An electron in a tetragonal nanocrystal with 18 facets

In nm, the crystal is cut out by x ≤ 3, z ≤ 3, x + y ≤ 4 and x + 2z ≤ 8, with their images under all sign changes and the exchange of x and y. Bound the lowest eigenvalue λ of the continuum −∇² with hard walls, and the confinement energy 38.1λ/m meV for an effective mass of m = 0.04 electron masses.

Bounds are rounded outwards (lower ones down, upper ones up). Gaps, percentages and energies in meV come from the printed bounds.

facet | copies | corners | area | distance from (0, 0, 0) | copies×area/distance
x = 3 | 4 | (3, −1, −5/2), (3, 1, −5/2), (3, 1, 5/2), (3, −1, 5/2) | 10 | 3 | 40/3
z = 3 | 2 | (−2, −2, 3), (2, −2, 3), (2, 2, 3), (−2, 2, 3) | 16 | 3 | 32/3
x + y = 4 | 4 | (3, 1, −5/2), (2, 2, −3), (1, 3, −5/2), (1, 3, 5/2), (2, 2, 3), (3, 1, 5/2) | 11√2 | 2√2 | 22
x + 2z = 8 | 8 | (2, −2, 3), (3, −1, 5/2), (3, 1, 5/2), (2, 2, 3) | 3√5/2 | 8√5/5 | 15/2

The volume is 40 + 32 + 176/3 + 32 = 488/3, and a ball of that volume has a lower level (Faber–Krahn), so λ ≥ 0.8606. A trial state that is constant on scaled copies of the surface gives λ ≤ π²Σ(area/distance)/(3×volume) ≈ π²×53.5000/(3×162.667), at most 1.083.

The section at height z or −z has the area S = 28 for 0 ≤ z ≤ 5/2 and −32 + 64z − 16z² for 5/2 ≤ z ≤ 3. By Faber–Krahn in the plane it costs at least V = (2.4048255…)²π/S, so the lowest level of −f″ + Vf is a lower bound. With each slab's least V, integrate −f″ + Vf = 0.921f downwards from f(3) = 0:

down to z | largest S | V ≥ | −f′/f
2.8 | 21.76 | 0.834 | 4.99
2.6 | 26.24 | 0.692 | 2.47
2.4 | 28.00 | 0.648 | 1.62
2.2 | 28.00 | 0.648 | 1.18
2 | 28.00 | 0.648 | 0.909
1.8 | 28.00 | 0.648 | 0.722
1.6 | 28.00 | 0.648 | 0.583
1.4 | 28.00 | 0.648 | 0.473
1.2 | 28.00 | 0.648 | 0.382
1 | 28.00 | 0.648 | 0.304
0.8 | 28.00 | 0.648 | 0.235
0.6 | 28.00 | 0.648 | 0.172
0.4 | 28.00 | 0.648 | 0.113
0.2 | 28.00 | 0.648 | 0.057
0 | 28.00 | 0.648 | 0.0021

With no node and f still growing at the middle, λ ≥ 0.921. Among states even under x → −x, y → −y and z → −z, Liu's Crouzeix–Raviart bound (10498 faces) puts the first two levels above 0.889 and 2.68. Given the second, Lehmann–Goerisch turns each Ritz upper bound into a lower one, here with polynomials on 100 tetrahedra:

degree | functions | lower | upper | gap/upper | time
2 | 139 | 0.930 | 0.944 | 1.5% | 30 ms
3 | 460 | 0.93443 | 0.93506 | 0.067% | 70 ms
4 | 1082 | 0.93462 | 0.93478 | 0.017% | 0.1 s
6 | 3629 | 0.934683 | 0.934705 | 0.0024% | 1.1 s

With 0.934683 ≤ λ ≤ 0.934705, the energy is 890.285 to 890.307 meV, of which Faber–Krahn proves 92% and the slices 99%. The lowest level that is odd under x → −x lies in [1.94682, 1.94737], by the same method, so it is 964.03 to 964.59 meV higher. The lowest level that is odd under z → −z lies in [1.76431, 1.76469], by the same method, so it is 790.19 to 790.59 meV higher.